Casimir bounds for spins 3/2 on a polyhedron of 16 triangles and 3 quadrilaterals

All 13 sites have spin s = 3/2. H = Σ J Sᵢ·Sⱼ over 30 bonds:
J = 1 on the path 1–2–…–13, 1–4, 1–5, 1–7, 2–4, 2–7, 3–11, 3–13, 4–9, 4–11, 5–9, 6–8, 6–9, 7–12, 7–13, 8–10, 9–11, 10–12, 11–13
Bound E₀, the lowest of its 6.7×10⁷ energies, by splitting H into solvable pieces.

Bounds are rounded outwards (lower ones down, upper ones up). Gaps, the slack and its shares come from the printed numbers.

If H is a sum of pieces, E₀ is at least the sum of their lowest eigenvalues. S(A) sums the spins on the sites A, so S(A)² = Σ s(s+1) + 2Σ Sᵢ·Sⱼ. Two such spins of sizes a and b, coupled to c (written a ⊗ b → c), have S(A)·S(B) = [c(c+1) − a(a+1) − b(b+1)]/2. Images are under the 6 symmetries generated by (1 2)(3 5)(6 13)(8 12)(9 11) and (1 6)(2 8)(3 10)(4 9)(12 13).

Minimizing each bond, E₀ ≥ −30×(3/2)×(3/2 + 1) = −112.5. That would need S₄·S(1,2,3,5,9,11) = −6×3.75 = −22.5, below its minimum −15.

A star is a site with some of its neighbours. A linear program shares the couplings among stars:
  0.5 S₄·S(1,2,3,5,9,11) ≥ −0.5×(3/2)×(9 + 1) = −7.5; likewise S₉·S(4,5,6,8,10,11) and S₁₁·S(3,4,9,10,12,13)
  0.5 S₇·S(1,2,6,8,12,13) ≥ −0.5×(3/2)×(9 + 1) = −7.5
  0.5 S₁·S(2,4,5,7) ≥ −0.5×(3/2)×(6 + 1) = −5.25 [6 images]
  0.5 S₃·S(2,4,11,13) ≥ −0.5×(3/2)×(6 + 1) = −5.25; likewise S₅·S(1,4,6,9) and S₁₀·S(8,9,11,12)
Pairs in several pieces get their full J: 2×0.5 = 1 on 1–2, 1–4, 1–5, 1–7, 3–4, 4–9 (and pairs equivalent by symmetry). So E₀ ≥ −3×7.5 − 7.5 − 6×5.25 − 3×5.25 = −77.25. No weights do better: ⟨Sᵢ·Sⱼ⟩ = −2.25 on 1–2, 4–9; −2.875 on 1–4, 1–5; −2.5 on 1–7; −2.375 on 3–4 (and images) obeys all such inequalities at this energy. But it makes S(1,4,5)² = 11.25 + 2×(−2×2.875 − 2.375) = −5, below its minimum 0.75.

Adding triangles:
  0.5 S(1,2,7)² ≥ 0.5×(1/2)×(3/2) = 0.375; likewise S(6,7,8)² and S(7,12,13)²
  0.5 S(1,4,5)² ≥ 0.5×(1/2)×(3/2) = 0.375; likewise S(2,3,4)², S(3,11,13)², S(5,6,9)², S(8,9,10)² and S(10,11,12)²
  0.5 S(4,9,11)² ≥ 0.5×(1/2)×(3/2) = 0.375
Subtract the squares' s(s+1) terms, 15×3.75 = 56.25. So E₀ ≥ 3×0.375 + 6×0.375 + 0.375 − 56.25 = −52.5. Bicliques such as S(1,2)·S(4,7) gain nothing.

S(A)², S(B)² and S(A)·S(B) commute, so mixed pieces are solvable too, bonded or not:
  0.498 S₇·S(1,2,6,8,12,13) + 0.068 S(1,2,6,8,12,13)² is least at 3/2 ⊗ 5 → 7/2: 0.498×(−9) + 0.068×30 = −2.442
  −0.136 S(1,2,7)·S(3,11,13) + 0.035 S(1,2,7)² + 0.085 S(3,11,13)² is least at 1/2 ⊗ 1/2 → 1: −0.136×0.25 + 0.035×0.75 + 0.085×0.75 = 0.056 [6 images]
  0.136 S(4,9)·S(2,5,8,11) + 0.266 S(4,9)² is least at 1 ⊗ 6 → 5: 0.136×(−7) + 0.266×2 = −0.42 [3 images]
  0.362 S₁·S(2,4,5,7) + 0.068 S(2,4,5,7)² is least at 3/2 ⊗ 3 → 3/2: 0.362×(−6) + 0.068×12 = −1.356 [6 images]
  0.558 S₃·S(2,4,11,13) + 0.098 S(2,4,11,13)² is least at 3/2 ⊗ 4 → 5/2: 0.558×(−7.5) + 0.098×20 = −2.225 [3 images]
  0.046 S₁·S₅ ≥ −0.046×(3/2)×(3/2 + 1) = −0.1725; likewise S₂·S₃, S₃·S₁₃, S₅·S₆, S₈·S₁₀ and S₁₀·S₁₂
  −0.06 S₁·S₆ ≥ −0.06×(3/2)×(3/2) = −0.135; likewise S₂·S₁₃ and S₈·S₁₂
  −0.06 S₁·S₉ ≥ −0.06×(3/2)×(3/2) = −0.135; likewise S₂·S₁₁, S₄·S₆, S₄·S₁₃, S₈·S₁₁ and S₉·S₁₂
  −0.136 S₁·S₁₂ ≥ −0.136×(3/2)×(3/2) = −0.306; likewise S₂·S₈ and S₆·S₁₃
Pairs in several pieces get their full J: 2×0.362 + 0.136 + 2×0.07 = 1 on 1–2; 0.136 − 0.136 = 0 on 1–3, 1–8, 1–11, 1–12; 0.362 + 0.196 + 0.17 + 2×0.136 = 1 on 1–4; 0.558 + 0.362 + 0.17 + 0.046 − 0.136 = 1 on 1–5; 0.196 + 0.136 − 0.06 − 2×0.136 = 0 on 1–6; 0.498 + 0.362 + 0.136 + 2×0.07 − 0.136 = 1 on 1–7; 0.196 − 0.06 − 0.136 = 0 on 1–9; 0.558 + 0.17 + 2×0.136 = 1 on 3–4; 2×0.136 − 2×0.136 = 0 on 3–7, 4–7; 0.532 + 0.196 + 2×0.136 = 1 on 4–9 (and pairs equivalent by symmetry). Subtract the squares' s(s+1) terms, 6.972×3.75 = 26.145. So E₀ ≥ −2.442 + 6×0.056 − 3×0.42 − 6×1.356 − 3×2.225 − 6×0.1725 − 3×0.135 − 6×0.135 − 3×0.306 − 26.145 = −47.49.

Any state's mean energy bounds E₀ from above. A collinear state with 3, 4, 5, 7, 10 down frustrates 1–2, 3–4, 4–5, 6–8, 6–9, 8–9, 9–11, 11–12, 11–13, 12–13 and gives −20×2.25 + 10×2.25 = −22.5. In a coupled state Sᵢ acts as gᵢS(A) (projection theorem), with g = 1 at first. Joining A to B adds the energy K times the product S(A)·S(B), where K = Σ J gᵢgⱼ over the bonds between them:
  Align S(1,3) to 3: g = 1/2.
  Align S(4,10,13) to 9/2: g = 1/3.
  Align S(5,7,8) to 9/2: g = 1/3, inner bonds 1×2.25 = 2.25.
  Align S(9,12) to 3: g = 1/2.
  S(5,7,8) with S₆, 9/2 ⊗ 3/2 → 3: product (12 − 24.75 − 3.75)/2 = −8.25, K = 3×1×(1/3) = 1, energy −8.25; g scales by (24.75 − 8.25)/12 = 11/8 and −3/8.
  S(5,6,7,8) with S₁₁, 3 ⊗ 3/2 → 9/2: product (24.75 − 12 − 3.75)/2 = 4.5, K = 0, energy 0; g scales by (12 + 4.5)/24.75 = 2/3 and 1/3.
  S(4,10,13) with S(5,6,7,8,11), 9/2 ⊗ 9/2 → 5: product (30 − 24.75 − 24.75)/2 = −9.75, K = 3×1×(11/36)×(1/3) + 3×1×(1/3)×(1/3) = 23/36, energy −299/48; g scales by 1/2 and 1/2.
  S(4…8,10,11,13) with S(9,12), 5 ⊗ 3 → 2: product (6 − 30 − 12)/2 = −18, K = 6×1×(1/6)×(1/2) + 3×1×(11/72)×(1/2) + 1×(−1/8)×(1/2) = 2/3, energy −12; g scales by (30 − 18)/6 = 2 and −1.
  S₂ with S(4…13), 3/2 ⊗ 2 → 7/2: product (15.75 − 3.75 − 6)/2 = 3, K = 1×(1/3) + 1×(11/36) = 23/36, energy 23/12; g scales by (3.75 + 3)/15.75 = 3/7 and 4/7.
  S(1,3) with S(2,4…13), 3 ⊗ 7/2 → 1/2: product (0.75 − 12 − 15.75)/2 = −13.5, K = 2×1×(3/7)×(1/2) + 4×1×(4/21)×(1/2) + 2×1×(11/63)×(1/2) = 62/63, energy −93/7.
So E₀ ≤ 2.25 − 8.25 − 299/48 − 12 + 23/12 − 93/7 = −3987/112, with S = 1/2.

method | certified E₀ | relative gap to −40.229
30 bonds | ≥ −112.500 | 180%
+ 327 stars | ≥ −77.250 | 92%
+ 16 triangles | ≥ −52.500 | 31%
+ 21 bicliques | ≥ −52.500 | 31%
37 pieces as above | ≥ −47.490 | 18%
best mixed pieces found on pairs, ≤ 6 connected sites, stars or bicliques (0.2 s) | ≥ −46.008 | 14%
SDP, ⟨O†O⟩ ≥ 0 for O linear in the spins (17 moments, <0.1 s) | ≥ −53.997 | 34%
SDP, O quadratic (566 moments, 0.7 s) | ≥ −42.189 | 4.9%
collinear | ≤ −22.500 | 44%
coupled | ≤ −35.598 | 12%
matrix-product state (80 multiplets kept, S = 1/2, 5 s) | ≤ −40.229 | 0

Uncertified ⟨Sᵢ·Sⱼ⟩, averaged over images, in the matrix-product state (coupled state in brackets): −1.67 (−2.38) on 1–2, −0.63 (−0.52) on 1–4, −2.21 (−1.77) on 1–5, −1.18 (−0.52) on 1–7, −1.16 (−1.25) on 3–4, −1.37 (−1.36) on 4–9. The last split's slack, −40.229 + 47.49 = 7.261, divides among its pieces by how far their means in that state (from unrounded correlations) exceed their minima:
piece | mean | minimum | share with images
−0.136 S(1,2,7)·S(3,11,13) + 0.035 S(1,2,7)² + 0.085 S(3,11,13)² | 0.477 | 0.056 | 35%
0.136 S(4,9)·S(2,5,8,11) + 0.266 S(4,9)² | 0.06 | −0.42 | 20%
0.362 S₁·S(2,4,5,7) + 0.068 S(2,4,5,7)² | −1.15 | −1.356 | 17%
0.558 S₃·S(2,4,11,13) + 0.098 S(2,4,11,13)² | −2.05 | −2.225 | 7%
0.046 S₁·S₅ | −0.102 | −0.1725 | 6%
−0.136 S₁·S₁₂ | −0.20 | −0.306 | 4%
0.498 S₇·S(1,2,6,8,12,13) + 0.068 S(1,2,6,8,12,13)² | −2.15 | −2.442 | 4%
−0.06 S₁·S₆ | −0.042 | −0.135 | 4%
−0.06 S₁·S₉ | −0.095 | −0.135 | 3%